First hole band in a continuum model of alternately twisted trilayer MoS₂ at 4.5°

Take a moiré period of 4.0 nm and a mass of 0.55 mₑ, rounded so that a wave p = (h, j), in reciprocal vectors 60° apart, costs 228|p|² = 228(h² + hj + j²) meV. Summing over g = (1, 0), (−1, 1), (0, −1), and with illustrative couplings, one valley's holes see −22 Σ cos(g·r + 128°) in layer 1, −44 Σ cos(g·r − 128°) in layer 2 and −22 Σ cos(g·r + 128°) in layer 3. Tunnelling out of layer 2 multiplies by −24 Σ exp(iq·r), over q = (−1/3, −1/3), (2/3, −1/3), (−1/3, 2/3). Bloch vector k has p = k + G + K in layers 1 and 3 and k + G − K in layer 2, with K = (1/3, 1/3). G is any reciprocal vector. With bands E₁(k) ≤ E₂(k) ≤ …, bound the first one's width W and the gap Δ = min E₂ − max E₁, and test whether the band is topological.

Bounds not marked as approximate are rounded outwards (lower ones down, upper ones up), scaled squared distances up and margins down. Percentages and bounds on W and Δ come from the printed numbers.

The potential is at least −130.8 and the tunnelling at most 101.9 in norm, so H ≥ 228|p|² − 232.7. Using that on the waves beyond a cutoff, in the Schur complement, gives a lower matrix to set against Ritz's. At Γ and ±K, combine each wave with its turns by 120°, which takes (1, 0) to (−1, 1), and by 240°, weighted by 1, ωᵐ and ω²ᵐ, with ω = exp(2πi/3). H conserves this rotation index m, and the waves with |p|² ≤ 1/3 give these small matrices:

k | m | layer: diagonal entry | size of coupling | lowest level ≤ | with more waves
Γ | 0 | 1: 76 − 22 cos 128° ≈ 89.54; 2: 76 − 44 cos 128° ≈ 103.09; 3: 76 − 22 cos 128° ≈ 89.54 | 48, 48 | 28.1 | [26.3, 26.4]
Γ | 1 | 1: 76 − 22 cos 248° ≈ 84.24; 2: 76 − 44 cos 248° ≈ 92.48; 3: 76 − 22 cos 248° ≈ 84.24 | 24, 24 | 54.2 | [44.7, 44.8]
Γ | 2 | 1: 76 − 22 cos 8° ≈ 54.21; 2: 76 − 44 cos 8° ≈ 32.43; 3: 76 − 22 cos 8° ≈ 54.21 | 24, 24 | 7.7 | [4.2, 4.3]
K | 0 | 1: 76 − 22 cos 128° ≈ 89.54; 2: 0; 3: 76 − 22 cos 128° ≈ 89.54 | 24√3, 24√3 | −29.1 | [−36.6, −36.5]
K | 1 | 1: 76 − 22 cos 8° ≈ 54.21; 3: 76 − 22 cos 8° ≈ 54.21 | 0 | 54.3 | [41.6, 41.7]
K | 2 | 1: 76 − 22 cos 248° ≈ 84.24; 3: 76 − 22 cos 248° ≈ 84.24 | 0 | 84.3 | [67.3, 67.4]
−K | 0 | 1: 0; 2: 76 − 44 cos 128° ≈ 103.09; 3: 0 | 24√3, 24√3 | −26.6 | [−28.8, −28.7]
−K | 1 | 2: 76 − 44 cos 8° ≈ 32.43 | – | 32.5 | [14.7, 14.8]
−K | 2 | 2: 76 − 44 cos 248° ≈ 92.48 | – | 92.5 | [72.8, 72.9]

In the whole zone |k| ≤ 1/√3, and one lower matrix serves for all levels below 43 if the omitted waves lie higher:

waves | omitted waves at least | upper − lower for E₁ and E₂ at the corners
36 | 228(√(13/3) − 1/√3)² − 232.7 ≈ 283 | up to about 0.28
63 | 228(√(19/3) − 1/√3)² − 232.7 ≈ 625 | up to about 0.013

The rotations and a mirror with complex conjugation leave 1/6 of the zone, a triangle with corners Γ = (0, 0), K′ = (2/3, −1/3) and K = (1/3, 1/3) (K′ is equivalent to −K). Cut it into cells, and let μ ≤ E₁ be the lower matrix's least eigenvalue. For any point c, μ − 228|k − c|² is concave in k, so its least value at the corners bounds the whole cell. With rounded entries, four triangles give E₁ ≥ −42.9:

corners | μ there | c | 228 × squared distance to c | least difference
Γ, (1/3, −1/6), (1/6, 1/6) | 4.2, −17.1, −22.8 | (0.22, 0.05) | 14.2, 8.1, 2.4 | −25.2
(1/6, 1/6), (1/3, −1/6), K | −22.8, −17.1, −36.6 | (0.33, 0.17) | 6.3, 25.6, 6.3 | −42.9
(1/3, −1/6), (1/2, 0), K | −17.1, −27.8, −36.6 | (0.33, 0.17) | 25.6, 6.6, 6.3 | −42.9
(1/3, −1/6), K′, (1/2, 0) | −17.1, −28.8, −27.8 | (0.59, −0.18) | 14.3, 4.1, 5.6 | −33.4

From above, freeze each cell's lowest state at its centre. Its energy is convex in k, so the corners prove E₁ ≤ 13.0:

corners | frozen state's energy there
Γ, (1/6, −1/12), (1/6, 1/6) | 13.0, 1.5, −15.4
(1/6, −1/12), (1/3, −1/6), (1/6, 1/6) | −0.6, −9.8, −11.8
(1/6, 1/6), (1/3, −1/6), K | −21.6, 4.4, −30.5
(1/3, −1/6), K′, K | −10.3, −10.1, −4.8

E₂ is bounded from below like E₁, after adding to the lower matrix a large multiple of the projector on the centre's lowest state, which has rank one. Conversely, E₁ ≤ −36.509 at K, E₁ ≥ 4.248 at Γ and E₂ ≤ −3.454 at −K, so Δ ≤ −7.702 and W ≥ 40.757. The slack is the distance to that, as a share of it. Now bisect the worst cell repeatedly, each half keeping its parent's bound if that is better. Here the corner values and distances aren't rounded.

triangles, at most | min E₁ ≥ | max E₁ ≤ | min E₂ ≥ | W ≤ | slack | time
4 | −42.7 | 13.0 | −5.2 | 55.7 | 37% | 0.1 s
16 | −36.536 | 4.275 | −3.455 | 40.811 | 0.13% | 0.6 s

So 40.757 ≤ W ≤ 40.811 and −7.730 ≤ Δ ≤ −7.702 meV. The bands overlap in energy, so these bounds don't show that band 1 is separate, or decide its Chern number.

As the phase varies from its 128°, these are the lowest state's m and the least margin by which it lies below the next:

phase | Γ | K | −K
10° | 0, by 84 | 0, by 112 | 0, by 56
40° | 0, by 61 | 0, by 111 | 0, by 49
70° | 0, by 28 | 0, by 94 | 0, by 39
100° | 2, by 3.8 | 0, by 82 | 0, by 30
130° | 2, by 22 | 0, by 78 | 0, by 25
160° | 2, by 18 | 0, by 78 | 0, by 22

So bands 1 and 2 touch at Γ between 70 and 100°.